A ring of 24 squares around 1/10 of a flux quantum

· · · · · · A
B C D E F G H
I J ○ ○ ○ ○ K
L M N O P Q R
S T U V · · ·
W X · · · · ·

A flux f = 1/10 threads the hole ○, and the lettered unit squares are field-free, with Neumann walls. Bound the lowest eigenvalue λ₁ of the continuum magnetic Laplacian.

Bounds, including those on the difference between two levels, are rounded outwards (lower ones down, upper ones up). Gaps and that difference come from the printed bounds.

For an upper bound, let ψ have constant modulus, and let its phase change only across the strips from the hole to the outside: D, E, F, G, K, P and Q of length 1; IJ, NU and OV of length 2. They add like resistors, to Σ1/length = 17/2, so λ₁ ≤ (π/5)²/(24×17/2) ≤ 0.00194.

From below, split ψ into its means on the squares and a remainder, which costs at least π². That gives 1/λ₁ ≤ 1/a + 1/π², where a is the lowest level of the squares' graph Laplacian, with the phase π/5 on MN and TU. Less 0.0013, that matrix has these Gaussian pivots:

square | neighbours | diagonal | pivot
A | H | 0.9987 | 0.999
B | C I | 1.9987 | 1.999
C | B D J | 2.9987 | 2.498
D | C E | 1.9987 | 1.598
E | D F | 1.9987 | 1.373
F | E G | 1.9987 | 1.270
G | F H | 1.9987 | 1.212
H | A G K | 2.9987 | 1.172
I | B J L | 2.9987 | 2.348
J | C I M | 2.9987 | 1.677
K | H R | 1.9987 | 1.134
L | I M S | 2.9987 | 2.386
M | J L N T | 3.9987 | 2.650
N | M O U | 2.9987 | 2.621
O | N P V | 2.9987 | 2.617
P | O Q | 1.9987 | 1.617
Q | P R | 1.9987 | 1.380
R | K Q | 1.9987 | 0.383
S | L T W | 2.9987 | 2.432
T | M S U X | 3.9987 | 2.895
U | N T V | 2.9987 | 1.989
V | O U | 1.9987 | 0.554
W | S X | 1.9987 | 1.368
X | T W | 1.9987 | 0.00016

All 24 are positive, so a > 0.0013 and λ₁ ≥ 0.00129. On Crouzeix–Raviart triangles of diameter h:

h | edges | Liu's bound | linear Ritz | gap/Ritz | time
1 | 162 | 0.00139 | 0.00162 | 14% | 20 ms
1/2 | 612 | 0.001450 | 0.001540 | 5.8% | 50 ms
1/4 | 2376 | 0.001475 | 0.001511 | 2.4% | 80 ms
1/8 | 9360 | 0.001485 | 0.001500 | 1.0% | 0.3 s

Given Liu's bound on a higher level, Lehmann–Goerisch with quartic elements encloses two.

f | graph bound | given | λ₁ | λ₂ | strips' bound
1/12 | 0.000907 | λ₃ ≥ 0.254 | 0.001038 to 0.001039 | 0.1109 to 0.1110 | π²/7344 ≤ 0.00135
1/10 | 0.00129 | λ₃ ≥ 0.256 | 0.001492 to 0.001493 | 0.1093 to 0.1094 | π²/5100 ≤ 0.00194
1/6 | 0.00358 | λ₃ ≥ 0.268 | 0.004107 to 0.004108 | 0.1009 to 0.1010 | π²/1836 ≤ 0.00538
1/4 | 0.00790 | λ₃ ≥ 0.289 | 0.009045 to 0.009046 | 0.08796 to 0.08797 | π²/816 ≤ 0.0121
1/3 | 0.0134 | λ₃ ≥ 0.312 | 0.01542 to 0.01543 | 0.07467 to 0.07468 | π²/459 ≤ 0.0216
5/12 | 0.0191 | λ₃ ≥ 0.336 | 0.02204 to 0.02205 | 0.06352 to 0.06353 | 25π²/7344 ≤ 0.0336
1/2 | 0.0221 | λ₃ ≥ 0.351 | 0.02542 to 0.02543 | 0.05858 to 0.05859 | π²/204 ≤ 0.0484

At f = 1/2 they avoid crossing by 0.0331 to 0.0332, and the lower quartic state has these probabilities, in percent and uncertified:

   ·    ·    ·    ·    ·    · <0.1
 5.8  5.1  3.5  1.9  0.7  0.1 <0.1
 6.1  5.8    ○    ○    ○    ○  0.4
 6.6  6.4  6.0  5.1  3.6  2.0  1.0
 7.0  6.8  6.2  5.6    ·    ·    ·
 7.2  7.1    ·    ·    ·    ·    ·